A two-dimensional donor with Rashba and Dresselhaus couplings

In effective atomic units, H = ½p² + 1.5σ_xp_y − ½σ_yp_x − 1/r, with Pauli matrices σ. The Rashba and Dresselhaus constants are 1 and 0.5, with x along [110]. Enclose E, the lowest level with J_z = L_z + σ_z/2 ≡ 1/2 mod 2, in the 2D continuum.

Bounds are rounded outwards (lower ones down, upper ones up). Gaps and percentages come from the printed numbers.

Without the attraction, H₀ has the lowest band ½p² − √((1.5p_y)² + (½p_x)²). Its minimum is at |p| = 1.5, where the energy is E₀ = −1.5²/2 = −1.125.

Absorbing the coupling into a matrix gauge field costs at most (0.25 + 2.25)/2, so the diamagnetic inequality gives E ≥ −2 − 1.25 = −3.25. Giving 0.285p² to the attraction puts its lowest level in this sector, n = 1/2, at −2/0.57. Then the band of H₀ − 0.285p² starts at −1.5²/0.86 = −225/86. Together, E ≥ −6.126. From above, the trial function e^(−λr) with n, m, spin = 1/2, 0, ↑ has ⟨H⟩ = 0.5λ² − 2λ, and λ = 2 gives E ≤ −2.

To prove E ≥ ε, show that H − ε has no negative eigenvalue. For a share t of the kinetic energy, write H − ε = [t(p² + λ²)/2 − 1/r] + W. The bracket is diagonal in the Sturmians, which are Coulomb functions with the common exponent λ and ⟨1/r⟩ = 1. Its entries are tλn − 1, with n = radial nodes + |m| + ½, so only the first few are negative. If W ≥ 0, then W ≥ WP(PWP)⁻¹PW for any projector P (Aronszajn), and with P on a few Sturmians that leaves a finite matrix. For one function φ, with w = ⟨s, Wφ⟩ on each Sturmian s, the determinant changes sign, so that one negative eigenvalue is lifted, if ⟨φ, Wφ⟩ + Σw²/(tλn − 1) < 0. Sturmians left out of a table have w = 0.

Take t = 0.41, λ = 3 and ε = −3.79. Then the band of H₀ − 0.205p² starts at −1.5²/1.18 = −225/118. That is at least ε + tλ²/2 = −1.945, so W ≥ 0. For the single Sturmian φ with n, m, spin = 1/2, 0, ↑,
  Wφ = [0.885/r − 0.71 + 1.5σ_xp_y − ½σ_yp_x]φ.
The table has each operator's element between s and φ at λ = 1. By scaling, w is their sum with the weights −0.71/3 ≈ −0.23667, 1.5 and −0.5, plus 0.885 for s = φ.
s (n, m, spin) | overlap | σ_xp_y | σ_yp_x | w | tλn − 1 | w²/(tλn − 1)
1/2, 0, ↑ | 1/2 | 0 | 0 | 0.76667 | −0.385 | −1.5267
3/2, 0, ↑ | −1/2 | 0 | 0 | 0.11834 | 0.845 | 0.016573
3/2, 1, ↓ | 0 | √2/4 | −√2/4 | 0.70711 | 0.845 | 0.59172
3/2, −1, ↓ | 0 | −√2/4 | −√2/4 | −0.35355 | 0.845 | 0.14793
The last column and ⟨φ, Wφ⟩ = 0.76667 add up to −0.0038 < 0. That lifts the bracket's only negative entry, so E ≥ −3.79.

A mixture φ = Σ c·s does better, at t = 0.42, λ = 2.5 and ε = −3.31. Then the band of H₀ − 0.21p² starts at −1.5²/1.16 = −225/116. That covers ε + tλ²/2 = −1.9975. With ⟨X⟩ for ⟨s, Xφ⟩ at λ = 2.5,
  w = ⟨s, Wφ⟩ = 1.45·n·c + 0.185⟨1⟩ + 1.5⟨σ_xp_y⟩ − 0.5⟨σ_yp_x⟩.
s (n, m, spin) | c | ⟨1⟩ | ⟨σ_xp_y⟩ | ⟨σ_yp_x⟩ | w | tλn − 1 | w²/(tλn − 1)
1/2, 0, ↑ | 10 | 2.000 | −1.061 | 0.3536 | 5.852 | −0.475 | −72.10
3/2, 0, ↑ | 0 | −2.000 | 0 | 0 | −0.3700 | 0.575 | 0.24
3/2, 1, ↓ | −2 | −1.200 | 3.536 | −3.536 | 2.500 | 0.575 | 10.87
3/2, −1, ↓ | 1 | 0.6000 | −3.536 | −3.536 | −1.250 | 0.575 | 2.717
5/2, 0, ↑ | 0 | 0 | 1.061 | −0.3536 | 1.768 | 1.625 | 1.924
5/2, 1, ↓ | 0 | 0.6928 | 0 | 0 | 0.1282 | 1.625 | 0.010
5/2, −1, ↓ | 0 | −0.3464 | 0 | 0 | −0.06408 | 1.625 | 0.0025
5/2, 2, ↑ | 0 | 0 | −1.732 | −1.732 | −1.732 | 1.625 | 1.846
5/2, −2, ↑ | 0 | 0 | −0.8660 | 0.8660 | −1.732 | 1.625 | 1.846
Here Σ cw = 52.27 and the last column sums to −52.64. Their total is negative, so E ≥ −3.31.

Now P takes all Sturmians with n ≤ N. The upper bound is Rayleigh–Ritz's in the same shells, with its own λ, and both are checked in interval arithmetic.
N | functions | λ | t | lower | upper | gap/binding | seconds, given λ
1/2 | 1 | 2.7 | 0.46 | −3.77 | −2.0 | 0.86 | 0.008
3/2 | 4 | 2.6 | 0.4 | −3.290 | −3.03 | 0.13 | 0.007
5/2 | 9 | 2.6 | 0.39 | −3.206 | −3.167 | 0.019 | 0.008
9/2 | 25 | 2.6 | 0.39 | −3.19228 | −3.19163 | 3.1e-4 | 0.009
13/2 | 49 | 2.6 | 0.39 | −3.1920767 | −3.1920669 | 4.7e-6 | 0.01
19/2 | 100 | 2.6 | 0.39 | −3.192073711 | −3.192073695 | 7.7e-9 | 0.02
The binding energy obeys 2.067073695 ≤ E₀ − E ≤ 2.067073711, and relative gaps use its lower end. The earlier lower bounds fall short of the best upper one by 2.8% (diamagnetic inequality), 142% (shared kinetic energy), 29% (one-function projection) and 5.7% (mixture).

Perturbation theory from −2 adds −1.25 (|m| = 1) at second order. Its total, −3.2500, is below the best lower bound by 2.8% of the binding energy.

Keeping only the lowest angular momenta, at N = 9/2 and the same λ, with t searched afresh:
max abs(m) | its weight in ψ at N = 19/2 (uncertified) | lower | upper
0 | 0.7277 | −3.73 | −1.9
1 | 0.2422 | −3.265 | −3.08
2 | 0.0263 | −3.2011 | −3.177
3 | 0.0034 | −3.19300 | −3.1903

The best Ritz function's moments (uncertified), with the first trial's in brackets, are ⟨1/r⟩ ≈ 4.06 (4.00), ⟨r⟩ ≈ 0.489 (0.500), ⟨σ_xp_y⟩ ≈ −1.46 (0) and ⟨σ_yp_x⟩ ≈ 0.274 (0).

Varying a factor on the coupling:
factor | E₀ | binding at least | at most
0.3 | −0.10125 | 2.0104 | 2.0105
0.7 | −0.55125 | 2.0431 | 2.0433
1 | −1.125 | 2.0670 | 2.0671
1.4 | −2.205 | 2.0896 | 2.0897